Energy bounds for the spin-½ Heisenberg chain with bonds from the substitution A → ABAB, B → AA

An infinite chain has spins Sₙ of length ½ (ħ = 1). A bond of type A adds −0.5 Sₙ·Sₙ₊₁ to H, and one of type B adds Sₙ·Sₙ₊₁. The letters are those of the infinite word that A → ABAB, B → AA generates. Bound the ground-state energy per site, e.

Bounds are rounded outwards (lower ones down, upper ones up). Gaps come from the printed bounds.

The word begins ABABAAABABAAABABABABABAB. The letter counts transform by [[2, 2], [2, 0]], with leading eigenvalue 1 + √5, so A and B have frequencies (−1 + √5)/2 and (3 − √5)/2. Counting longer words in the substituted ones gives theirs likewise. Share each term equally among the windows of three spins that hold it. H is the sum of the windows' operators, so e is at least the mean of their lowest levels.

bonds | frequency | operator | lowest level
AA | −2 + √5 | −0.25 S₁·S₂ − 0.25 S₂·S₃ | −0.125
AB | (3 − √5)/2 | −0.25 S₁·S₂ + 0.5 S₂·S₃ | −(1 + 2√7)/16 ≈ −0.39322
BA | (3 − √5)/2 | 0.5 S₁·S₂ − 0.25 S₂·S₃ | −(1 + 2√7)/16 ≈ −0.39322

So e ≥ −0.3300.

On four spins equal shares give −0.3303. Shares may depend on the word, if they still add up along the chain. These optimized and rounded ones do better:

bonds | frequency | operator | lowest level
AAA | (−2 + √5)/2 | −0.5 S₂·S₃ | −0.125
AAB | (−2 + √5)/2 | −0.5 S₂·S₃ + 0.5 S₃·S₄ | −√3/4 ≈ −0.4330
ABA | (3 − √5)/2 | 0 | 0
BAA | (−2 + √5)/2 | 0.5 S₁·S₂ − 0.5 S₂·S₃ | −√3/4 ≈ −0.4330
BAB | (5 − 2√5)/2 | 0.5 S₁·S₂ − 0.5 S₂·S₃ + 0.5 S₃·S₄ | −(1 + 2√7)/8 ≈ −0.7864

So e ≥ −0.3246.

On five spins equal shares give −0.3242. These optimized and rounded ones do better:

bonds | frequency | operator | lowest level
AAAB | (−2 + √5)/2 | 0 | 0
AABA | (−2 + √5)/2 | −0.25 S₁·S₂ − 0.4 S₂·S₃ + 0.5 S₃·S₄ − 0.1 S₄·S₅ | −0.4891
ABAA | (−2 + √5)/2 | −0.1 S₁·S₂ + 0.5 S₂·S₃ − 0.4 S₃·S₄ − 0.25 S₄·S₅ | −0.4891
ABAB | (5 − 2√5)/2 | −0.1 S₁·S₂ + 0.45 S₂·S₃ − 0.15 S₃·S₄ + 0.05 S₄·S₅ | −0.3865
BAAA | (−2 + √5)/2 | 0 | 0
BABA | (5 − 2√5)/2 | 0.05 S₁·S₂ − 0.15 S₂·S₃ + 0.45 S₃·S₄ − 0.1 S₄·S₅ | −0.3865

So e ≥ −0.3195.

From above, cut the chain into blocks in symmetrized ground states, so that cut bonds average to zero. For example, open blocks have ground energies −0.125 for A, −0.750 for B, −0.375 for AAA, −0.908 for AAB, −0.866 for ABA and −1.521 for BAB. Optimized cuts give e ≤ −0.301 for blocks of up to 2 spins, −0.3078 for 4, −0.3105 for 6, −0.3113 for 8, −0.3122 for 10, −0.3128 for 12 and −0.3131 for 14. With up to six, the main blocks are BAAAB (71% of the spins), BABAB (22%) and B (7%). After 6 substitutions A and B become blocks of 1344 and 832 spins that tile the chain with the frequencies of A and B. On them, matrix-product states of bond dimension 16 have energies of at most −422.44 and −262.68, so the mean energy over the mean length gives e ≤ −0.31470.

In the optimized lower bounds below, each window may pass to the next any operator on their common spins, which can beat the shares printed above. A gap is the distance to −0.31470, as a fraction of |e| ≈ 0.31470.

spins | words | equal shares | gap | optimized | gap | time
3 | 3 | −0.3300 | 4.9% | −0.3300 | 4.9% | 0.05 s
4 | 5 | −0.3303 | 5.0% | −0.3246 | 3.1% | 0.1 s
5 | 6 | −0.3242 | 3.0% | −0.3192 | 1.4% | 0.2 s
6 | 7 | −0.3223 | 2.4% | −0.31556 | 0.27% | 0.4 s
7 | 8 | −0.3212 | 2.1% | −0.31521 | 0.16% | 0.6 s
8 | 10 | −0.3204 | 1.8% | −0.31511 | 0.13% | 3 s

Hence −0.31511 ≤ e ≤ −0.31470. The lower bound comes from the optimized windows of eight spins in this table, by a separate certificate that is not printed.